An electron in a layer with an electric field, a magnetic field and a Robin wall: Temple and Lehmann bounds

In effective atomic units, H = −½ d²/dz² + 0.02z + 0.03125(z − 3)² acts in the 1D continuum region 0 < z < 6, with ψ = 0 at z = 0 and ∂ψ/∂z = −0.25ψ at z = 6. The electric force is 0.02, towards the left wall. A magnetic field B = 0.25 lies in the plane of the walls, and the momentum along them centres its parabola at z = 3. Enclose E, the lowest level.

Bounds, including intermediate ones, are rounded outwards (lower ones down, upper ones up). Gaps and percentages come from the printed numbers.

If E < ρ ≤ E₂, the second level, then (H − E)(H − ρ) ≥ 0. That gives Temple's E ≥ ⟨H⟩ − variance/(ρ − ⟨H⟩) whenever ⟨H⟩ < ρ. Since 9/32 − 0.1675z + 0.03125z² ≥ 0.0567, and the second level without it is at least 0.3477, E₂ ≥ 0.4044. Rounding down, take ρ = 0.4.

Put z = 6x and write ψ = f(x). On 0 < x < 1,
  Hf = [−100f″ + (2025 − 7236x + 8100x²)f]/7200.
The measure is dx, and f needs f(0) = 0 and f′(1) = −(3/2)f(1). The first three basis functions are
  f₁ = 7x − 5x²,  Hf₁ = 5/36 + (63/32)x − (6753/800)x² + (129/10)x³ − (45/8)x⁴
  f₂ = 9x² − 7x³,  Hf₂ = −1/4 + (7/12)x + (81/32)x² − (8811/800)x³ + (429/25)x⁴ − (63/8)x⁵
  f₃ = 11x³ − 9x⁴,  Hf₃ = −(11/12)x + (3/2)x² + (99/32)x³ − (10869/800)x⁴ + (1071/50)x⁵ − (81/8)x⁶
i, j | ⟨fᵢ, fⱼ⟩ | ⟨fᵢ, Hfⱼ⟩ | ⟨Hfᵢ, Hfⱼ⟩
1, 1 | 23/6 | 248531/302400 | ≈0.212161302
1, 2 | 167/60 | 645781/1008000 | 88586641/483840000
2, 2 | 11/5 | 19927/33600 | 72025337/332640000
1, 3 | 227/105 | 54133/100800 | 1208167/6652800
2, 3 | 101/56 | 72259/134400 | ≈0.219911359
3, 3 | 43/28 | 1902137/3696000 | ≈0.239480537

Alone, f₁ has ⟨H⟩ ≈ 0.21440 and variance 0.009380. Subtracting 0.009380/0.1856 ≈ 0.05054 gives E ≥ 0.1638.
The 2×2 secular equation ε² − 0.750590ε + 0.112149 ≈ 0 has roots 0.20590 and 0.54470 (rounded up), so E ≤ 0.20590. Lehmann's vector, which maximizes the Temple bound, is near
  f = 3f₁ − f₂ = 21x − 24x² + 7x³,
  Hf = 2/3 + (511/96)x − (5571/200)x² + (39771/800)x³ − (6807/200)x⁴ + (63/8)x⁵,
with ⟨H⟩ ≈ 0.2073 and variance 0.008401. Subtracting 0.008401/0.1927 ≈ 0.0436 gives E ≥ 0.1637.
The 3×3 secular equation ε³ − 1.91942ε² + 0.980288ε − 0.126676 ≈ 0 has roots 0.19820, 0.54202 and 1.1793 (rounded up), so E ≤ 0.19820. Lehmann's vector is near
  f = 3f₁ + 3f₂ − 4f₃ = 21x + 12x² − 65x³ + 36x⁴,
  Hf = −1/3 + (1087/96)x − (2373/100)x² − (5373/800)x³ + (1779/20)x⁴ − (21861/200)x⁵ + (81/2)x⁶,
with ⟨H⟩ ≈ 0.19847 and variance 5.258e-4. Subtracting 5.258e-4/0.2015 ≈ 0.00261 gives E ≥ 0.19586.

More polynomials close the gap, which is given relative to Δ = E₂ − E ≈ 0.324:
functions | Ritz upper | Temple with Ritz's vector | Lehmann lower | gap/Δ | seconds
1 | 0.215 | 0.163 | 0.163 | 0.16 | 0.002
2 | 0.206 | 0.157 | 0.165 | 0.13 | 0.002
3 | 0.1982 | 0.1948 | 0.1959 | 0.0071 | 0.003
4 | 0.1982 | 0.1941 | 0.1959 | 0.0071 | 0.004
6 | 0.198043 | 0.197955 | 0.197998 | 1.4e-4 | 0.009
8 | 0.19804115 | 0.19804024 | 0.19804076 | 1.2e-6 | 0.01
11 | 0.198041143072 | 0.198041143051 | 0.198041143058 | 4.3e-11 | 0.02

The lower bound that each floor gives, with three functions (the last is min Hψ/ψ for a polynomial with one node):
floor | ρ | Lehmann
potential's minimum | 0.4044 | 0.19596
local energy | 0.522 | 0.19685
At ρ = 0.4, raising the lower bound from 0.1959 to 0.198041143058 closes 93% of the 3-function gap.

The lowest level of H + gz is concave in g, with slope ⟨z⟩. Local-energy bounds put it above 0.2013761 at g = 0.001, above 0.1946970 at g = −0.001 and below 0.1980412 at g = 0. The two chords give 3.3349 ≤ ⟨z⟩ ≤ 3.3442.